Quantum bond vibrations in an acyclic C₉H₁₁ skeleton

In a Su–Schrieffer–Heeger model without Coulomb terms, 9 π electrons in all, each of spin ½, move on 9 carbon atoms, bonded along 1–2–3–4–5–6–7–8–9. The one-electron matrix h has −t on each of the 8 bonds, and each t is the coordinate of its own untruncated oscillator, with the potential (t − 1)²/κ and the quantum ω. In units of an unstrained bond's hopping, κ = 0.4 and ω = 0.2. Enclose the ground energy E, counted from the free oscillators' zero-point energy.

Bounds are rounded outwards (lower ones down, upper ones up), and both terms of a bond's energy are rounded so as to lower it. The tables' gaps come from the printed numbers.

At t = 1, det(x + h) = x(x² − x − 1)(x² + x − 1)(x⁴ − 5x² + 5). The occupied Hückel levels are −1.902, −1.618, −1.176, −0.618, 0, the last singly, which give −10.628. A Lewis structure that doubles 2–3, 4–5, 6–7, 8–9, at t = 1.4, gives E ≤ −4·2.4 = −9.6.

At any geometry the electrons' energy is at least −tr|X|, with X = h − μ, and tr|X| ≤ tr(A + XA⁻¹X)/2 for every matrix A > 0. That is quadratic in the t's, so H lies above a set of softened harmonic oscillators. For μ = 0 and a diagonal A, each atom adds −A/2. A bond gains −ct², with c the mean of 1/A on its two atoms, and its ground energy is −c/(1 − κc) + (ω/2)(√(1 − κc) − 1).
A = 1.7, as in McClelland's bound, gives E ≥ −9·0.85 − 8(0.7693 + 0.0126) = −13.9052. Better, take A = 1.4 on the two atoms with one bond and 1.8 on the seven atoms with two bonds:
two bonds of type 1–2: c = 40/63, 1 − κc = 47/63, energy −0.8511 − 0.0137
six bonds of type 2–2: c = 5/9, 1 − κc = 7/9, energy −0.7143 − 0.0119
So E ≥ −(2·1.4 + 7·1.8)/2 − 2·0.8648 − 6·0.7262 = −13.7868.

From above, relaxing the bonds to t = 1 + κp, with p the bond order, moves the levels to −2.38, −2.04, −1.51, −0.84, 0, at an elastic cost of 1.466. From the unrounded levels, that determinant gives E ≤ −12.085, and mixing in states with one phonon and one electron–hole pair gives E ≤ −12.120 (20 ms). The tables give upper minus lower bound relative to the upper bound's gain over Hückel, here 1.492. The choice A = |X|, with μ at the Fermi level, makes the inequality exact at one geometry, but here μ lies on the half-filled level, so |X| is singular. The first two rows are worked above, and the last bound is a separate certificate with a full matrix A.
A | E ≥ | gap
a number | −13.9052 | 120%
by number of bonds | −13.7868 | 112%
optimized (6 ms) | −12.399 | 19%

The optimized A leaves frequencies of 0.60, 0.63, 0.65, 0.66, 0.85, 0.87, 0.88, 0.89 times ω. Against the determinant it loses 0.314, 37% of that in the potential's minimum and 63% in zero-point energy, while the phonon admixture gains 0.035. Uncertified:
bonds | relaxed t | mean t in the lower bound
1–2, 8–9 | 1.34 | 1.34
2–3, 7–8 | 1.20 | 1.20
3–4, 6–7 | 1.28 | 1.28
4–5, 5–6 | 1.24 | 1.24

one change | range of relaxed t | E ≥, optimized A | E ≤ | gap
ω = 0.03 | as above | −12.198 | −12.091 | 7.3%
ω = 0.3 | as above | −12.493 | −12.135 | 24%
ω = 0.5 | as above | −12.662 | −12.161 | 33%
ω = 1 | as above | −13.033 | −12.210 | 52%
κ = 0.1 | 1.05 to 1.08 | −11.115 | −11.000 | 31%
κ = 0.2 | 1.10 to 1.17 | −11.550 | −11.374 | 24%
κ = 0.3 | 1.15 to 1.25 | −11.977 | −11.747 | 21%
κ = 1.2 | 1.51 to 2.07 | −15.741 | −15.119 | 14%
κ = 1.5 | 1.60 to 2.36 | −17.004 | −16.252 | 13%